A sum of squares for a compass model on an infinite chain of corner-sharing squares

Each site has a spin ½ with Pauli matrices X, Y, Z, and a string is a product of these. H is the sum of h over all shifts of the site numbers by multiples of 3. Enclose the ground-state energy per cell, e₀, for
  h = −Z₁Z₂ − X₁X₃ − Y₂Y₄ − X₃X₄

Bounds are rounded outwards (lower ones down, upper ones up). Unless stated otherwise, percentages come from the rounded numbers as printed.

Giving each term its own lowest eigenvalue, e₀ ≥ −4. The aim is to write the energy as a constant plus squares A†A, whose means cannot be negative. H is unchanged by shifts. Average the ground state over them, and write ≃ between operators that then have equal means. In A†A, two strings with real coefficients leave a cross term only if they commute, and a relative factor i reverses that. Take
  A₁ = 3Z₁Z₂ − 3Y₂Y₄ − 4iY₁Z₂X₃ − 2iY₂X₃Z₄ + iY₂X₄Z₅
    A₁†A₁ = 39 − 24X₁X₃ − 12Z₁X₂X₃Z₄ + 6Z₁X₂X₄Z₅ − 24Y₁X₂X₃Y₄ − 12X₃X₄ − 6Z₄Z₅ ≃ 39 − 24X₁X₃ − 12Z₁X₂X₃Z₄ + 6Z₁X₂X₄Z₅ − 24Y₁X₂X₃Y₄ − 12X₃X₄ − 6Z₁Z₂
  A₂ = 4Z₁ − 2Z₂ − 4iY₁X₃ − iX₂Y₄
    A₂†A₂ = 37 − 16Z₁Z₂ − 32X₁X₃ − 4Y₂Y₄ + 8Y₁X₂X₃Y₄
  A₃ = 6Y₂ − 9Y₄ − iZ₁X₂ − 6iX₃Z₄ + 3iX₄Z₅
    A₃†A₃ = 163 − 108Y₂Y₄ − 12Z₁Z₂ − 108X₃X₄ − 54Z₄Z₅ + 12Z₁X₂X₃Z₄ − 6Z₁X₂X₄Z₅ ≃ 163 − 108Y₂Y₄ − 66Z₁Z₂ − 108X₃X₄ + 12Z₁X₂X₃Z₄ − 6Z₁X₂X₄Z₅
Let W = A₁†A₁ + 3A₂†A₂ + A₃†A₃, and compare it with the energy term by term:
operator | coefficient in W | in 120h
Z₁Z₂ | −6 + 3·(−16) − 66 = −120 | −120
X₁X₃ | −24 + 3·(−32) = −120 | −120
Y₂Y₄ | 3·(−4) − 108 = −120 | −120
X₃X₄ | −12 − 108 = −120 | −120
Z₁X₂X₃Z₄ | −12 + 12 = 0 | 0
Z₁X₂X₄Z₅ | 6 − 6 = 0 | 0
Y₁X₂X₃Y₄ | −24 + 3·8 = 0 | 0
1 | 39 + 3·37 + 163 = 313 | 0
So 120h ≃ W − 313. As ⟨W⟩ ≥ 0, e₀ ≥ −313/120 ≥ −2.6084.

For an upper bound, take these blocks side by side (unnormalized, with Z = 1 on ↑), repeated every three sites:
  7|↑↑⟩ + 5i|↑↓⟩ + (−4 + 2i)|↓↑⟩ + (−3 − 6i)|↓↓⟩ on sites 1 and 2, with ⟨X₁⟩ = −116/139, ⟨Y₁⟩ = 58/139, ⟨Y₂⟩ = 130/139, ⟨Z₁Z₂⟩ = 49/139
  |↑⟩ − |↓⟩ on site 3, with ⟨X₃⟩ = −1
A term's mean is the product of its parts' means in the blocks. This gives ⟨h⟩ = −49/139 − (−116/139)·(−1) − (130/139)·(58/139) − (−1)·(−116/139) ≤ −2.4118.

Hence −2.6084 ≤ e₀ ≤ −2.4118, a gap of 8.2% of the trial energy's depth below the spectrum's mean (at 0). A ring of 12 sites gives −2.432 (uncertified). Of the unrounded lower bound's slack in that ring, in shares rounded to add up, the squares in turn hold 19%, 46%, 35%.